Binary alloy on the hcp lattice, with V₁, V₁′, V₂, V₄ and V₄′

The infinite hcp lattice consists of the integer points (x, y, z) with x − y ≡ 0 mod 3 for even z and x − y ≡ 1 mod 3 for odd z, with metric R² = x² + xy + y² + 2z². Each site has an occupation n = 0 or 1, and H = Σ V nᵢnⱼ, counting each pair once, with couplings labelled by symmetry class. A solute atom has n = 1, and a host atom n = 0.

class | R² | example | pairs per site
1 | 3 | (0,0,0) to (1,1,0), Δz = 0 | 3
1′ | 3 | (0,0,0) to (1,0,1), Δz = ±1 | 3
2 | 6 | (0,0,0) to (0,2,1) | 3
4 | 9 | (0,0,0) to (2,1,1), Δz = ±1 | 6
4′ | 9 | (0,0,0) to (3,0,0), Δz = 0 | 3

Bound the least energy per site E₀ at each concentration θ from 0 to 1/2, for (V₁, V₁′, V₂, V₄, V₄′) = (3, 3, 1, 1, 1) and (3, 2, 1, −3, 2).

With spatial averages θ = ⟨n⟩ and P = ⟨nᵢnⱼ⟩, the energy per site is E = 3V₁P₁ + 3V₁′P₁′ + 3V₂P₂ + 6V₄P₄ + 3V₄′P₄′. An inequality that holds in every state of a small cluster can be averaged over all the cluster's symmetry images. That makes it a linear constraint on these moments in any configuration, periodic or not. Below, a, b, c, … are the values on a cluster's sites, in order, and brackets give the classes of their pairs. Coexisting domains of two structures attain the chord between their points (θ, E). Kanamori's method proves a chord to be E₀ by writing E minus the chord as a sum of nonnegative terms.

For (3, 3, 1, 1, 1), E = 9P₁ + 9P₁′ + 3P₂ + 6P₄ + 3P₄′. A search of periodic cells suggests these structures, with moments (θ, P₁, P₁′, P₂, P₄, P₄′):
I: the pure host; (0, 0, 0, 0, 0, 0); E = 0
II: solute atoms only at (1,0,1), with periods (0,0,2), (2,2,0), (−2,4,0) (8-site cell, space group P-6m2); (1/8, 0, 0, 0, 0, 0); E = 0
III: solute atoms only at (0,0,0), (0,2,1), with periods (0,0,2), (2,2,0), (−2,4,0) (8-site cell, D0₁₉ order); (1/4, 0, 0, 1/4, 0, 0); E = 3/4
IV: solute atoms only at (0,0,0), (0,3,0), (2,1,1), with periods (0,0,2), (2,2,0), (−2,4,0) (8-site cell, space group Amm2); (3/8, 1/12, 1/12, 1/4, 1/12, 1/12); E = 3
V: solute atoms only where z ≡ 0 mod 2 (2-site cell, space group P-6m2); (1/2, 1/2, 0, 0, 0, 1/2); E = 6

Chord I–II is exact, as E = 9P₁ + 9P₁′ + 3P₂ + 6P₄ + 3P₄′ ≥ 0.
On the 8-site cluster a (0,0,0), b (1,1,0), c (−1,2,0), d (0,3,0), e (1,0,1), f (−1,1,1), g (2,1,1), k (0,2,1) [ab, ac, bc, bd, cd, ef, eg, ek, fk, gk in class 1; ae, af, be, bg, bk, cf, ck, dk in 1′; ak, bf, ce, dg in 2; ag, cg, de, df in 4; ad, fg in 4′], the integer N = a+b+c+d+e+f+g+k has ⟨N⟩ = 8θ and ⟨N²⟩ = 8θ + 20P₁ + 16P₁′ + 8P₂ + 8P₄ + 4P₄′, so (N−1)(N−2) ≥ 0 gives L₁ = 1 − 8θ + 10P₁ + 8P₁′ + 4P₂ + 4P₄ + 2P₄′ ≥ 0.
Chord II–III is exact, as E − (6θ − 3/4) = (3/4)L₁ + (3/2)P₁ + 3P₁′ + 3P₄ + (3/2)P₄′ ≥ 0.
On the tetrahedron a (0,0,0), b (0,3,0), c (1,0,1), d (−1,1,1) [cd in 1; ac, ad in 1′; bc, bd in 4; ab in 4′], N = a+b+c+d has ⟨N⟩ = 4θ and ⟨N²⟩ = 4θ + 2P₁ + 4P₁′ + 4P₄ + 2P₄′, so (N−1)(N−2) ≥ 0 gives L₂ = 1 − 4θ + P₁ + 2P₁′ + 2P₄ + P₄′ ≥ 0.
On the sites of L₁, N = a+b+c+d+e+f+g+k has ⟨N⟩ = 8θ and ⟨N²⟩ = 8θ + 20P₁ + 16P₁′ + 8P₂ + 8P₄ + 4P₄′, so (N−2)(N−3) ≥ 0 gives L₃ = 3 − 16θ + 10P₁ + 8P₁′ + 4P₂ + 4P₄ + 2P₄′ ≥ 0.
Chord III–IV is exact, as E − (18θ − 15/4) = (3/2)L₂ + (3/4)L₃ ≥ 0.
On the sites of L₁, N = a+b+c+d+e+f+g+k has ⟨N⟩ = 8θ and ⟨N²⟩ = 8θ + 20P₁ + 16P₁′ + 8P₂ + 8P₄ + 4P₄′, so (N−3)(N−4) ≥ 0 gives L₄ = 3 − 12θ + 5P₁ + 4P₁′ + 2P₂ + 2P₄ + P₄′ ≥ 0.
Chord IV–V is exact, as E − (24θ − 6) = (3/2)L₂ + (3/2)L₄ ≥ 0.

The formation energies E − 30θ are −15/4 (II), −27/4 (III), −33/4 (IV) and −9 (V). A linear program at fixed θ also bounds E₀, starting from the range that the one-site moment leaves each term alone (Fréchet's inequalities). The table gives its bound at the θ of II, III, IV and V as larger clusters are admitted, and the worst gap there, relative to the 3/2 by which V beats a random arrangement with the same θ, which has E = 15/2.

θ | 1/8 | 1/4 | 3/8 | 1/2 | gap
each term alone (Fréchet) | 0 | 0 | 0 | 0 | 400%
plus L on ≤ 4 sites | 0 | 0 | 3/2 | 3 | 200%
plus L on ≤ 8 sites | 0 | 3/4 | 3 | 6 | 0

For (3, 2, 1, −3, 2), E = 9P₁ + 6P₁′ + 3P₂ − 18P₄ + 6P₄′. The candidates are:
I: θ = 0, E = 0
VI: solute atoms only where 4x − y ≡ 0, 7 mod 18 (12-site cell, space group P2₁/m); (1/6, 0, 0, 0, 1/12, 0); E = −3/2
VII: solute atoms only where x − y ≡ 0, 4 mod 9 (6-site cell, space group Cmcm); (1/3, 1/9, 0, 1/9, 2/9, 0); E = −8/3
VIII: solute atoms only where 4x − y ≡ 0, 1, 7, 9, 12, 16 mod 18 (12-site cell, space group Pm); (1/2, 2/9, 1/6, 2/9, 13/36, 1/6); E = −11/6

On (0,0,0), (−1,2,0), (2,1,1) [ab in 1; ac, bc in 4], (a+b−c)(a+b−c−1) ≥ 0 gives L₅ = θ + P₁ − 2P₄ ≥ 0.
Chord I–VI is exact, as E + 9θ = 9L₅ + 6P₁′ + 3P₂ + 6P₄′ ≥ 0.
On the tetrahedron a (0,0,0), b (−2,1,0), c (1,0,1), d (0,2,1) [ab, cd in 1; ac in 1′; ad in 2; bc, bd in 4], N = a−b+c+d has ⟨N⟩ = 2θ and ⟨N²⟩ = 4θ + 2P₁′ + 2P₂ − 4P₄, so N(N−1) ≥ 0 gives L₆ = θ + P₁′ + P₂ − 2P₄ ≥ 0.
On the regular octahedron a (0,0,0), b (1,1,0), c (−1,2,0), d (1,0,1), e (−1,1,1), f (0,2,1) [ab, ac, bc, de, df, ef in 1; ad, ae, bd, bf, ce, cf in 1′; af, be, cd in 2], N = a+b+c+d+e+f has ⟨N⟩ = 6θ and ⟨N²⟩ = 6θ + 12P₁ + 12P₁′ + 6P₂, so (N−1)(N−2) ≥ 0 gives L₇ = 1 − 6θ + 6P₁ + 6P₁′ + 3P₂ ≥ 0.
Chord VI–VII is exact, as E − (−7θ − 1/3) = 7L₅ + 2L₆ + (1/3)L₇ + 2P₁′ + 6P₄′ ≥ 0.
On (0,0,0), (3,0,0), (0,3,0) [all pairs in class 4′], (a+b+c−1)(a+b+c−2) ≥ 0 gives L₈ = 1 − 3θ + 3P₄′ ≥ 0.
On a (0,0,0), b (−1,2,0), c (1,0,1), d (2,1,1), e (0,2,1) [ab, cd, ce, de in 1; ac, be in 1′; ae, bc in 2; ad, bd in 4], N = a+b+c−d+e has ⟨N⟩ = 3θ and ⟨N²⟩ = 5θ + 4P₁′ + 4P₂ − 4P₄, so (N−1)(N−2) ≥ 0 gives L₉ = 1 − 2θ + 2P₁′ + 2P₂ − 2P₄ ≥ 0.
On a (2,−1,0), b (0,0,0), c (3,0,0), d (1,0,1), e (0,2,1) [ab, ac, de in 1; ad, bd in 1′; be, cd in 2; ae, ce in 4; bc in 4′], N = a+b+c+d−e has ⟨N⟩ = 3θ and ⟨N²⟩ = 5θ + 2P₁ + 4P₁′ − 4P₄ + 2P₄′, so (N−1)(N−2) ≥ 0 gives L₁₀ = 1 − 2θ + P₁ + 2P₁′ − 2P₄ + P₄′ ≥ 0.
On the sites of L₇, N = a+b+c+d+e+f has ⟨N⟩ = 6θ and ⟨N²⟩ = 6θ + 12P₁ + 12P₁′ + 6P₂, so (N−2)(N−3) ≥ 0 gives L₁₁ = 1 − 4θ + 2P₁ + 2P₁′ + P₂ ≥ 0.
On a (0,0,0), b (2,2,0), c (0,3,0), d (3,−1,1), e (1,0,1), f (2,1,1), add these lines, whose means follow the arrows:
  a + d + e → 3θ
  bc − ef → 0, in class 1
  ae + bf → 2P₁′
  cf → P₂
  −(ad + af + bd + be + ce) → −5P₄
  −ac → −P₄′
Over 2⁶ states the least sum is 0, so L₁₂ = 3θ + 2P₁′ + P₂ − 5P₄ − P₄′ ≥ 0.
Chord VII–VIII is not proved: E − (5θ − 53/12) = (25/4)L₅ + (23/12)L₈ + (3/4)L₉ + (3/4)L₁₀ + L₁₁ + (1/2)L₁₂ ≥ 0 falls 1/12 short, at moments (11/24, 5/24, 1/8, 1/6, 1/3, 1/8) for which no structure was found.
The formation energies E − 6θ are −5/2 (VI), −14/3 (VII) and −29/6 (VIII). At θ = 1/3 the linear program's bound, with Fréchet's inequalities always kept, drops from −8/3 to −4 without L₅. No other single L matters there.

The searches whose results were kept took 0.4 s, with candidate clusters and inequalities already listed.